7 repelling beads joined by 10 springs

Classical beads a to g move in three dimensions. Each of the springs ab, ae, af, ag, bc, bf, cd, cf, cg, de has the energy r²/2, and each of the 21 pairs of beads adds 1/r, r being their distance. Springs can cross. Enclose the lowest energy E₀.

Bounds are rounded outwards (lower ones down, upper ones up), the best c down, and energies in other dimensions up. Unless stated otherwise, gaps come from the printed bounds, and shares of the gap are rounded so that they add up.

For any w > 0, 1/r ≥ m(w) − wr²/2 with m = (3/2)w^(1/3), and equality at w = 1/r³. Giving each pair a weight w leaves Σ m(w) plus a quadratic form in the positions, with the matrix Ω = L − L(w), where L is the springs' graph Laplacian and L(w) that of the weights. So Ω ⪰ 0 proves E₀ ≥ Σ m(w).

Equal weights. The degrees are 4, 3, 4, 2, 2, 3, 2, and det(λ − L) = λ(λ − 2)(λ − 4)(λ² − 7λ + 7)(λ² − 7λ + 11). Its lowest nonzero root, 1.2087, must cover the eigenvalue 7w of L(w), so w = 0.1726 (rounded down) and E₀ ≥ 17.53.

Paths. There are 10, 11 pairs at graph distances D = 1, 2. Try w = c/D³. By Cauchy–Schwarz a pair's r² is at most D times the sum of r² along a shortest path, so it loads each spring there by c/D², shared equally among such paths. The loads, divided by c, are
ae cd: 1 + 4/4 = 2
ag cg: 1 + (7/3)/4 = 1.5833
de: 1 + 2/4 = 1.5
ab af bc cf: 1 + (11/6)/4 = 1.4583
bf: 1
Loads up to 1 keep Ω ⪰ 0, so c ≈ 0.5000. The unrounded c gives m ≈ 1.1906, 0.5953 and E₀ ≥ 18.45. Testing Ω directly allows c = 0.6254, for 19.88.

Free weights. E is convex in the Gram matrix of the beads, so its minimum in 6 dimensions is easy to find, and its unrounded distances give the best w, here rounded down.
pairs | D | r | w | m | r in 3D
ab af bc cf | 1 | 1.166 | 0.63 | 1.2859 | 1.17–1.18
ae cd | 1 | 1.352 | 0.404 | 1.1089 | 1.36
ag cg | 1 | 1.224 | 0.545 | 1.2252 | 1.22
bf | 1 | 0.949 | 1.16 | 1.5761 | 0.91
de | 1 | 1.163 | 0.636 | 1.2900 | 1.17
ac | 2 | 1.287 | 0.468 | 1.1646 | 1.28
ad ce | 2 | 1.823 | 0.164 | 0.8211 | 1.82
bd be df ef | 2 | 2.169 | 0.0979 | 0.6913 | 1.99–2.40
bg fg | 2 | 1.691 | 0.206 | 0.8859 | 1.50–1.95
dg eg | 2 | 2.025 | 0.12 | 0.7399 | 1.95
Ω has the diagonal 1.159, 0.178, 1.159, 0.48, 0.48, 0.178, 0.258, and exact elimination finds only the positive pivots 1.16, 0.06, 0.160, 0.005, 0.003, 0.002. So E₀ ≥ 21.501. Weights of 14 digits (<0.01 s) give 21.516, and with the best of 150 descents in 3D,
21.516 ≤ E₀ ≤ 21.578.

Relative to the upper bound, the gap is 19% with equal weights, 14% with paths, 7.9% with the best c and 0.29% with free weights. The relaxed optimum spans 4 dimensions (numerically), with Σx² = 4.32, 1.64, 1.50, 0.451 along its principal axes. The trial has Σx² = 4.56, 1.92, 1.50. Of the gap, from unrounded values, 0.8% is the quadratic form Ω, and the tangents lose 99.2%, led by the rows of bg (51.5%), bd (39.5%) and bf (3.8%). The best energies found in 1D (26.077) and in 2D (22.347) obey the same bound.